Exactly solvable pieces for the SU(3) Heisenberg model on a modulated simple cubic lattice, J = (1, 3/4, 1/4, 1/4)

SU(3) spins, each with three colours, sit on an infinite simple cubic lattice with a periodic pattern of couplings. Its 3D cell has six sites (A1 to A6), and A3(0,−1,0) is A3 shifted by (0,−1,0) cells. Each cell's 18 bonds form four symmetry classes:
class 1, J₁ = 1: A1–A2, A3–A4, A5–A6 (making dimers)
class 2, J₂ = 3/4: A1–A3(0,−1,0), A2–A5(1,−1,0), A4–A6(1,0,−1) (making dimers)
class 3, J₃ = 1/4: A1–A2(1,0,0), A1–A2(1,−1,0), A3–A4(0,−1,0), A3–A4(1,−1,0), A5–A6(−1,0,0), A5–A6(0,−1,0) (making chains)
class 4, J₄ = 1/4: A1–A3, A1–A3(1,−1,0), A2–A5, A2–A5(1,0,0), A4–A6(0,0,−1), A4–A6(0,1,−1) (making chains)
H = Σ J Pᵢⱼ counts each bond once, and Pᵢⱼ swaps two sites' colours. Bound the ground-state energy per site, e.

Decimal bounds are rounded outwards (lower ones down, upper ones up). Gaps and percentages come from the printed numbers.

Let pₖ be the mean of ⟨P⟩ over class k. The classes have 1/2, 1/2, 1 and 1 bonds per site, so e = (1/2)p₁ + (3/8)p₂ + (1/4)p₃ + (1/4)p₄. An operator inequality on a small piece, averaged over its symmetry copies, constrains p₁, p₂, p₃ and p₄ in any state. Minimizing e under such constraints gives a lower bound. A piece's sites are numbered as listed. The sum C of all swaps within a set equals Σ (column − row) over the boxes of its Young diagram, which has at most three rows, and subsets' diagrams combine by the Littlewood–Richardson rule. Diagrams are given by row lengths, in the order of the C terms.

Single bonds allow −1 ≤ p₁, p₂, p₃, p₄ ≤ 1, so e ≥ −11/8, with the optimum p = (−1, −1, −1, −1).

Stars.
(a) On the three-arm star {A1, A2, A2(1,0,0), A3(0,−1,0)}, P₁₂+P₁₃+P₁₄ = C(1…4) − C(2…4) has minimum −2, at [2,1,1] [2,1] (C = −2, 0), and next −1, at [3,1] [3] (C = 2, 3). Its bonds 1–2 (class 1), 1–4 (class 2) and 1–3 (class 3) give p₁ + p₂ + p₃ ≥ −2, which the last optimum's −3 violates.
(b) On the four-arm star {A1, A2, A3, A3(0,−1,0), A3(1,−1,0)}, P₁₂+P₁₃+P₁₄+P₁₅ = C(1…5) − C(2…5) has minimum −2, at [2,2,1] [2,2] (C = −2, 0) and [3,1,1] [3,1] (C = 0, 2), and next −1, at [4,1] [4] (C = 5, 6). Its bonds 1–2 (class 1), 1–4 (class 2) and 1–3, 1–5 (class 4) give p₁ + p₂ + 2p₄ ≥ −2, which the last optimum's −4 violates.
By p₁ ≥ −1, (a) and (b), e = (1/8)p₁ + (1/4)(p₁ + p₂ + p₃) + (1/8)(p₁ + p₂ + 2p₄) ≥ −1/8 − 1/2 − 1/4 = −7/8, now at p = (−1, −1, 0, 0).

Complete multipartite pieces.
(c) On the square {A1, A1(1,0,0), A2(1,0,0), A3(1,−1,0)} (opposite corners first), P₁₃+P₁₄+P₂₃+P₂₄ = C(1…4) − C(3,4) − C(1,2) has minimum −2, at [2,1,1] [2] [1,1] (C = −2, 1, −1) and [2,2] [2] [2] (C = 0, 1, 1), up to swapping like groups of sites, and next 0, for example at [2,1,1] [1,1] [1,1] (C = −2, −1, −1). Its bonds 2–3 (class 1), 2–4 (class 2), 1–3 (class 3) and 1–4 (class 4) give p₁ + p₂ + p₃ + p₄ ≥ −2, which the last optimum's −2 just meets.
They gain nothing, as p = (−1, −1, 0, 0) still satisfies all 3 inequalities kept for these pieces. The others are p₂ + 2p₃ + p₄ ≥ −2, from equal weights on the square {A1, A1(0,1,0), A3, A2(1,0,0)} (opposite corners first); and p₁ + p₃ + 2p₄ ≥ −2, from equal weights on the square {A1, A5(1,0,0), A2, A2(1,0,0)} (opposite corners first).

Trial states give upper bounds.
A group of n sites, antisymmetrized in n colours, has P = −1 inside. Between groups of n and m sites with s colours in common, ⟨P⟩ = s/(nm).
Colour {A1, A2} with 1,2, {A3, A4} with 2,3, {A5, A6} with 2,3, {A1(0,0,1), A2(0,0,1)} with 2,3, {A3(0,0,1), A4(0,0,1)} with 1,3, {A5(0,0,1), A6(0,0,1)} with 1,3, {A1(0,0,2), A2(0,0,2)} with 1,3, {A3(0,0,2), A4(0,0,2)} with 1,2 and {A5(0,0,2), A6(0,0,2)} with 1,2, and repeat by (1,0,0), (1,−3,0) and (0,1,1). Then p₁ = −1, p₂ = 1/4, p₃ = (12 × 1/4 + 6 × 1/2)/18 = 1/3 and p₄ = 1/4, so e ≤ −25/96 < −0.2604.
Random colours have e = 11/24, and the trial state gains 23/32 on that.

Each row keeps the pieces above it, except in the last column. Gaps run from the exact fractions above to the −25/96 of the trial state, relative to that gain.
pieces added | inequalities kept for these pieces (the strongest for each left side) | e ≥ | gap | e ≥ from these and single bonds
single bonds | 8 | −1.3750 | 155% | −1.3750
stars | 28 | −0.8750 | 86% | −0.8750
complete multipartite pieces | 3 | −0.8750 | 86% | −0.8750
The last column also rests on:
  for complete multipartite pieces, e = (1/4)p₁ + (1/8)p₂ + (1/4)(p₁ + p₂ + p₃ + p₄) ≥ −1/4 − 1/8 − 1/2 = −7/8
Of the inequalities kept in all rows together, 26 aren't printed above, as no bound in the table needs them.

So −0.8750 ≤ e ≤ −0.2604. The trial state leaves slack 0 in p₁ ≥ −1, 19/12 in (a) and 7/4 in (b). Multiplied by 1/8, 1/4 and 1/8, that is 0%, 64% and 36% of the gap of 59/96.

With unweighted pieces alone, the bound depends on the number of colours as follows:
colours | inequalities that decide | e ≥
2 | p₁ + p₂ ≥ −1 (two-arm star); p₁ + 2p₃ ≥ −1 (three-arm star); p₁ + p₂ + p₄ ≥ −1 (three-arm star) | −1/2
3 | p₁ ≥ −1 (bond); p₁ + p₂ + p₃ ≥ −2 (three-arm star); p₁ + p₂ + 2p₄ ≥ −2 (four-arm star) | −7/8
4 | p₁ ≥ −1 (bond); p₂ ≥ −1 (bond); p₁ + p₂ + 2p₃ + 2p₄ ≥ −3 (six-arm star) | −1
5 | p₁ ≥ −1 (bond); p₂ ≥ −1 (bond); p₁ + p₂ + 2p₃ + 2p₄ ≥ −4 (six-arm star) | −9/8
6 | p₁ ≥ −1 (bond); p₂ ≥ −1 (bond); p₁ + p₂ + 2p₃ + 2p₄ ≥ −5 (six-arm star) | −5/4
8 | p₁ ≥ −1 (bond); p₂ ≥ −1 (bond); p₃ ≥ −1 (bond); p₄ ≥ −1 (bond) | −11/8